The 5fφ level of FeH²⁶⁺ at R = 1.2 bohr

An electron in ℝ³ has H = −½Δ − 26/r_A − 1/r_B in atomic units, with A and B fixed 1.2 apart. In ξ = (r_A+r_B)/1.2 and η = (r_B−r_A)/1.2, 5fφ has axial angular momentum m = 3, one node in ξ and no node in η. We enclose the 5fφ eigenvalue E.

Bounds are rounded outwards (lower ones down, upper ones up). Gaps and percentages come from the printed numbers, unless stated otherwise.

At R = 0 the level is the 5f state of charge 27, at −729/50. At large R, 5fφ becomes A's n = 5 parabolic state with n₁ = 1, n₂ = 0, at −338/25.

With E = −(25/18)p², 2r_Ar_B(H−E) splits into
X = −∂(ξ²−1)∂ + 9/(ξ²−1) + p²(ξ²−1) − 32.4ξ on ξ > 1 and Y = −∂(1−η²)∂ + 9/(1−η²) + p²(1−η²) − 30η on |η| < 1.
Let α be X's second eigenvalue, and β Y's lowest. Both grow with p, and they cancel at the p of 5fφ. So any p and λ with α ≥ λ ≥ −β prove E ≥ −(25/18)p², and the reverse inequalities prove the reverse.

For a lower bound take p = 3.2 and λ = −9.5, and put ν = 32.4/2p = 81/16 and x = 6.4(ξ−1). Expand in Laguerre functions, f = x^(3/2) e^(−x/2) Σ cₖLₖ⁽³⁾(x), whose squared norms go as the binomials C(k+3,3). X is the diagonal 12.8(k+2) − ν(ν−1) − 32.4, plus D†D with D = x d/dx + x/2 − 65/16, minus 28.8/(x+12.8). D†D is a sum of squares that link neighbouring k. The last term is −9/4 plus more squares, since f²x/(x+12.8) is the minimum of (f−d)² + xd²/12.8 over a second series d with coefficients dₖ. Dropping the squares that reach k ≥ 3 can only lower X + 9.5. It leaves a diagonal tail ≥ 18.2 and this form, exact in the proof and rounded here:
−20.12c₀² − 29.27c₁² + 54.84c₂² + (2.563c₀ + 4c₁)² + 4(1.563c₁ + 5c₂)² + 2.25(c₀ − d₀)² + 9(c₁ − d₁)² + 22.5(c₂ − d₂)² + 0.7031(d₀ − d₁)² + 3.516(d₁ − d₂)².
Gaussian elimination, here and below on the exact form, gives the pivots 2.95 (d₀), −13.0 (c₀), 13.1 (d₁), 6.78 (c₁), 24.1 (d₂), 28.5 (c₂). Each negative one counts an eigenvalue under λ, and with one negative pivot, α ≥ −9.5.

On series Σ (2l+1)uₗPₗ⁽³⁾(η) of associated Legendre functions, Y − 9.5 has the form Σ C(l+3,6)[(2l+1)(l²+l−39.5)uₗ² + 30(l+4)(uₗ−uₗ₊₁)² + 10.24(l+4)(l+5)(uₗ−uₗ₊₂)²/(2l+3)]. Dropping the squares that reach l ≥ 9 leaves a tail ≥ 50.5 and this symmetric 6×6 band matrix:
l | diagonal | to l+1 | to l+2 | pivot
3 | 81.22 | −210 | −63.72 | 81.2
4 | 1131 | −1680 | −469.2 | 588
5 | 8363 | −7560 | −1985 | 2522
6 | 42267 | −25200 | −6308 | 9540
7 | 148460 | −69300 | – | 37477
8 | 330863 | – | – | 107363
With no negative pivot, β ≥ 9.5 and E ≥ −(25/18)(3.2)² ≥ −14.23.

For an upper bound keep every square, but set the coefficients with k ≥ 3 or l ≥ 9 to zero, which can only raise α and β. At p = 3.18, λ = −9.6 and ν = 270/53, X + 9.6 gives
−20.47c₀² − 30.99c₁² + 49.72c₂² + (2.594c₀ + 4c₁)² + 4(1.594c₁ + 5c₂)² + 10(0.5943c₂)² + 2.25(c₀ − d₀)² + 9(c₁ − d₁)² + 22.5(c₂ − d₂)² + 0.7075(d₀ − d₁)² + 3.538(d₁ − d₂)² + 10.61d₂²,
with pivots 2.96 (d₀), −13.2 (c₀), 13.1 (d₁), 5.56 (c₁), 34.5 (d₂), −9.08 (c₂), so α < −9.6. Y − 9.6 gives Σ C(l+3,6)[(2l+1)(l²+l−39.6)uₗ² + 30(l+4)(uₗ−uₗ₊₁)² + 10.1124(l+4)(l+5)(uₗ−uₗ₊₂)²/(2l+3)], which is about −46261 at (u₃, u₄, u₅, u₆, u₇, u₈) = (200, 71, 21, 5, 1, 0). So β < 9.6 and E < −14.04.

Keeping N Laguerre and L Legendre terms, and tuning p, gives these bounds on E. The spreads are the distances between the two bounds on α, and on β, at the true p.
N | L | α spread | β spread | lower | upper | gap/(−E) | time
0 | 0 | – | – | −34.7 | none | – | 5 ms
3 | 2 | 0.03 | 25 | −25.5 | −12.7 | 91% | 7 ms
3 | 4 | 0.03 | 5 | −16.0 | −14.0 | 14% | 9 ms
3 | 6 | 0.03 | 0.06 | −14.128 | −14.097 | 0.22% | 7 ms
4 | 8 | 7×10⁻⁵ | 0.0002 | −14.102435 | −14.102335 | 0.00071% | 7 ms
5 | 10 | 9×10⁻⁷ | 4×10⁻⁷ | −14.10234713 | −14.10234668 | 3.2×10⁻⁶% | 9 ms
The first row, with no squares, solves 12p + 16.2/p − 262.44/p² = 52.65. With long cuts but one whole group of squares omitted, the bound is −21.3 without 30(1−η) (51% too low), −17.2 without p²(1−η²) (22% too low), −16.4 without D†D (16% too low) and −14.33 without the differences of the dₖ (1.6% too low).

Uncertified, the eigenfunctions of X and Y for 5fφ have ⟨ξ⟩ = 1.979, ⟨ξ²⟩ = 4.396, ⟨η⟩ = 0.561 and ⟨η²⟩ = 0.358. So ⟨1/r_A⟩ = (5/3)(1.979 + 0.561)/(4.396 − 0.358) = 1.05, ⟨1/r_B⟩ = (5/3)(1.979 − 0.561)/(4.396 − 0.358) = 0.585. Their unrounded values give ⟨−½Δ⟩ = 13.7 and, by the virial theorem, dE/dR = 0.30.

Going through the components of 5f, cuts that reach a gap of 0.01% before rounding give:
level | ξ, η nodes | p | N | L | E
5fσ | 1, 3 | 3.2 | 5 | 12 | [−14.560, −14.559]
5fπ | 1, 2 | 3.2 | 4 | 11 | [−14.318, −14.316]
5fδ | 1, 1 | 3.2 | 4 | 9 | [−14.187, −14.186]
5fφ | 1, 0 | 3.2 | 4 | 7 | [−14.104, −14.102]
This proves 5fσ < 5fπ < 5fδ < 5fφ.